Sum-rule bounds on the Van Vleck susceptibility of cyclic H₅⁻

H₅⁻ is a regular 5-gon in the yz plane with a vertex on the z axis. It has H–H = 1.14 Å. Ĥ is the Coulomb Hamiltonian of 6 electrons in 6 orbitals: 1a₁² 2a₁² 1b₂² of Hartree–Fock (RHF) in aug-cc-pVDZ, and the 3 virtual combinations spanning their coupled response to a magnetic field along x. Its rounded integrals define a finite-basis problem, not the continuum one. Energies are in Eh, with totals counted from E(RHF) = −2.658 Eh. The Fock levels are 1a₁ −0.424, 2a₁ −0.109, 1b₂ −0.109, v₁ 1.635 and v₂ 2.732. Percentages are uncertified weights of vectors in excitations i → a of the RHF determinant (only the largest are listed).

ψ is the lowest of 92 ¹A₁ states (in C₂v). An excited state n, at ω above it, has strength s = |⟨n|L_x|ψ⟩|², with the electrons' angular momentum taken about the centre of nuclear charge. Bound ξ_xx = ½Σs/ω in atomic units, from the sums m_k = Σsωᵏ, which are expectation values in ψ, and a sharp floor under ω. Bounds are rounded outwards. Widths are taken from the printed bounds; other table entries, intermediate steps and diagnostics use unrounded values.

L_x takes ψ into 83 excited ¹B₂ states, as 37% 2a₁ → v₁, 37% 1b₂ → v₁ and 26% 1a₁ → v₂. The lowest (50% 2a₁ → v₁) has ω ≥ Δ = 1.441. Both ψ and Δ come from an untimed diagonalization, and are then verified. The sums are m₀ = 0.698824, m₁ = 1.21186, m₂ = 2.32882 and m₃ = 5.02224. Putting every ω at Δ gives Unsöld's ξ_xx ≤ ½m₀/Δ = 0.34941/1.441 ≈ 0.243. The mean is a₁ = m₁/m₀ = 1.7341, so by convexity ξ_xx ≥ 0.34941/1.7341 ≈ 0.201. With the variance b₁² = m₂/m₀ − a₁² ≈ 0.3253, the worst case is a 2×2 matrix with elements a₁, b₁ and a* that has one level at Δ. That needs a* = 1.441 + 0.3253/(1.7341 − 1.441) ≈ 2.551, so ξ_xx ≤ 0.34941/(1.7341 − 0.3253/2.551) ≈ 0.218. From m₃ the true element is a₂ ≈ 2.594, and 0.34941/(1.7341 − 0.3253/2.594) > 0.21719 is a lower bound again. In general the sums through m_2k fix k Lanczos steps, and ξ_xx = ½m₀/(a₁ − b₁²/(a₂ − b₂²/…)). As the derivatives of 1/ω alternate in sign, this is too low when cut off after a_k (Gauss), and too high when closed by the a* that puts a pole at Δ (Radau):
k | a_k | b_k | a* | ξ_xx ≥ | ≤ | width/middle
1 | 1.734 | 0.5703 | 2.551 | 0.201 | 0.218 | 8.1%
2 | 2.594 | 0.3537 | 4.323 | 0.21719 | 0.21739 | 0.092%
3 | 4.380 | 0.07418 | 1.538 | 0.217383 | 0.217384 | 0.00046%

The 3 steps take 0.5 ms. At k = 2, Gauss puts the rounded strengths 0.5597 at 1.450 and 0.1391 at 2.878, and Radau 0.5510 at 1.441, 0.1464 at 2.813 and 0.0014 at 4.397. The uncertified spectrum's main lines are 0.551 at 1.441 (50% 2a₁ → v₁) and 0.146 at 2.815 (99.6% 1a₁ → v₂). Radau's pole at Δ gives 88% of its bound, and the real level 88% of ξ_xx. The upper side has 1.3% of the unrounded slack.

For comparison, coupled Hartree–Fock with all electrons and all of aug-cc-pVDZ gives ξ_xx = 0.218 (uncertified). Adding the diamagnetic term −¼⟨Σ(y² + z²)⟩ = −9.78542 of all electrons to the last row puts the magnetizability along x, in this space and about this origin, in [−9.569, −9.568].

Changing H–H from 1.14 Å, with new orbitals:
H–H | Δ | m₀ | a₁ | b₁ | ξ_xx at k = 1 | at k = 3
1.00 Å | 1.582 | 0.3937 | 1.935 | 0.692 | [0.1017, 0.1111] | [0.111003, 0.111004]
1.30 Å | 1.268 | 1.177 | 1.502 | 0.458 | [0.391, 0.419] | [0.418356, 0.418358]
1.50 Å | 1.079 | 1.987 | 1.253 | 0.349 | [0.792, 0.839] | [0.838345, 0.838347]
1.80 Å | 0.873 | 3.715 | 0.9882 | 0.243 | [1.879, 1.965] | [1.96366, 1.96368]

So ξ_xx rises at each step from 1.00 Å to 1.80 Å.